How strongly is ³¹P–⁸⁴Kr bound?

Let ρ = r/(4.3 Å) > 0 be the scaled separation in ³¹P–⁸⁴Kr, and u = 1/ρ. At rotational quantum number J, in cm⁻¹,

H = −B d²/dρ² + BJ(J + 1)u² + V, B = 0.04031, V = −32u⁶ − 377u⁸ + 303u¹⁰.

B belongs to the reduced mass 22.62 daltons. V was fitted to counterpoise-corrected CCSD(T) energies in a diffuse triple-zeta basis from 3.8 to 8.8 Å (rms error 1% of the depth), so its coefficients are not the true long-range constants. The rounded numbers define H, whose continuum starts at 0.

Bound the lowest energy E at J = 0, and find the highest J at which H has a negative eigenvalue. All claims are about this model, not about experiment.

Bounds, including the tabulated min U and any figure marked "at least" or "at most", are rounded outwards (lower ones down, upper ones up). The percentages below come from the printed numbers.

V is lowest at u = 1.0273 (r = 4.186 Å), so E ≥ −108.61. The harmonic quantum there is 26.71. For any W(u), H = B(−d/dρ + W)(d/dρ + W) + U at J = 0, with U = V − 0.04031(W² + u² dW/du), so E ≥ min U. The wall 303u¹⁰ keeps U bounded below only if W has degree at most 5, with a top coefficient of at most 86.7 in size. With a constant and one power, the bounds and their slack (the distance to the best upper bound below, −95.700246) are:

W | min U | slack/zero-point energy (12.9)
50 − 50u | −107 | 88%
50 − 50u² | −104.6 | 69%
50 − 48u³ | −102.4 | 52%
49.8 − 47u⁴ | −100.2 | 35%
49.3 − 46u⁵ | −98.2 | 19%

The best of these has U ≈ −97.973 + 182.830u⁵ − 22.729u⁶ − 377.000u⁸ + 217.704u¹⁰, with minima −97.97 at u = 0 and −98.16 at u = 1.03. Each row below adds the power for which the search found the highest bound (the time is for its last solution alone):

added | W | min U | slack | time
u³ | 41.607 + 45.1881u³ − 82.2767u⁵ | −95.7069 | 0.052% | 300 ms
u² | 46.14896 − 21.8509u² + 66.63855u³ − 86.41767u⁵ | −95.7038 | 0.028% | 400 ms
u⁴ | 48.7248 − 37.20196u² + 87.476u³ − 8.47795u⁴ − 86.0018u⁵ | −95.7025 | 0.017% | 200 ms
u | −47.88111 + 505.57209u − 1075.39268u² + 1135.80655u³ − 529.77714u⁴ + 16.19215u⁵ | −95.700316 | 0.00054% | 200 ms

From above, ρ^308 exp(−311.6ρ) has ⟨uⁿ⟩ = 623.2ⁿ(616 − n)!/616!. Its kinetic energy is 6.364 and ⟨V⟩ = −35.159 − 433.048 + 366.269, so E ≤ −95.57. With the same exponential, Ritz's method gives −95.6979 with ρ^307 to ρ^310, −95.700243 with ρ^305 to ρ^314 and −95.700246 with ρ^298 to ρ^327. The dissociation energy of ³¹P–⁸⁴Kr thus lies in [95.700246, 95.700316] cm⁻¹, at least 88.1% of the well's depth. The harmonic level, min V plus half the quantum or −95.255, is too high by at least 0.44.

Rotation unbinds the pair once 0.04031J(J + 1) + U/u² ≥ 0 everywhere. With W = 0, V/u² ≥ −106.113, which rules out J ≥ 51. With W = 48.8u − 53u⁵,

U/u² ≈ −97.9630 + 187.1977u⁴ − 377.0000u⁶ + 189.7692u⁸ ≥ −98.0040,

and 0.04031·49·50 = 98.7595 rules out J ≥ 49. At J = 48, 60 powers of ρ give an energy of at most −1.56. So the last bound rotational level of ³¹P–⁸⁴Kr has J = 48.

Gaps and ratios use the printed bounds unless stated. Intermediate decimals and uncertified values are each rounded from full precision, but the harmonic level uses the printed min V and quantum. The final lower bound is that of the W with 6 adjustable terms.